Gap of a frustration-free condensate with 4 modes

N bosons with annihilators a, b, c, d have the Hamiltonian H/N, where H = B₁†B₁ + B₂†B₂ + B₃†B₃ + 2B₄†B₄ + 2B₅†B₅ + B₆†B₆ + B₇†B₇ and
B₁ = a² − ac
B₂ = 2a² − ad
B₃ = 2a² − bd
B₄ = 4a² − d²
B₅ = 2ab − bd
B₆ = bc − c²
B₇ = 4c² − d²
Bound the least nonzero level Δ as N → ∞.

All bounds are rounded outwards (lower ones down, upper ones up). The percentage width comes from the printed bounds.

H is a sum of positive terms hᵢⱼ, one for each pair of particles. On monomials in the creation operators it acts by differentiation, and is an integer matrix. Two particles: H = [[82,0,−1,−2,0,−2,0,−16], [0,8,0,0,0,−4,0,0], [−2,0,1,0,0,0,0,0], [−4,0,0,1,0,0,0,0], [0,0,0,0,1,0,−2,0], [−4,−4,0,0,0,3,0,0], [0,0,0,0,−1,0,34,−8], [−16,0,0,0,0,0,−8,6]] on a²,ab,ac,ad,bc,bd,c²,d²; and H = 0 on any other pair. So a pair term has norm at most 85.488.

Upper bounds. A condensate φ on which every B vanishes has zero energy. Move one boson to an eigenvector of the weighted sum of ∇B∇Bᵀ/|φ|². That state is an eigenstate of H/N up to an error of order 1/√N, so each nonzero eigenvalue x is at least Δ. For example, by amplitudes a:b:c:d,
0:1:0:0 has [[8,0,0,−4], [0,0,0,0], [0,0,1,0], [−4,0,0,3]], x(x − 1)(x² − 11x + 8) = 0, so Δ ≤ (11 − √89)/2 ≤ 0.7831.
1:1:1:2 has [[157,−8,−1,−74], [−8,5,−1,2], [−1,−1,66,−32], [−74,2,−32,52]]/7, x(49x³ − 1960x² + 16763x − 11852) = 0, so Δ ≤ 0.7761.

Lower bounds. H² sums products of pair terms that coincide (≥ 0), share one particle (T) or are disjoint (R ≥ 0). If T + tR ≥ κH for n particles and some fixed t, averaging over the n-subsets of N particles gives T + tR(n − 3)/(N − 3) ≥ κH(N − 2)/(n − 2). For large N the left side is at most H², so Δ ≥ κ/(n − 2).

Lower bounds on Δ as n grows. Knabe's version uses only the n-particle gap ε and the pair term's norm, and the other columns are κ/(n − 2):
n | largest matrix | gap ε of H ≥ | Knabe (ε − 85.488)/(n − 2) | t = 0 | t = 1 | t = 100 | seconds
3 | 19 | 0.7629 | none | fails (≈ −4.9) | fails (≈ −4.9) | fails (≈ −4.9) | 0.02
4 | 34 | 1.484 | none | fails (≈ −1.9) | fails (≈ −1.5) | 0.500 | 0.04
5 | 55 | 2.184 | none | fails (≈ −1.0) | fails (≈ −0.39) | 0.642 | 0.04
7 | 119 | 3.736 | none | fails (≈ −0.35) | 0.205 | 0.713 | 0.07
10 | 285 | 6.281 | none | fails (≈ −0.028) | 0.318 | 0.741 | 0.4

So 0.741 ≤ Δ ≤ 0.7761, a width of 4.5% of the upper bound. A worst state (uncertified) at n = 10, t = 100 has mean composition 2:90:≈0:8%, against 14.3:14.3:14.3:57.1% for the best condensate above.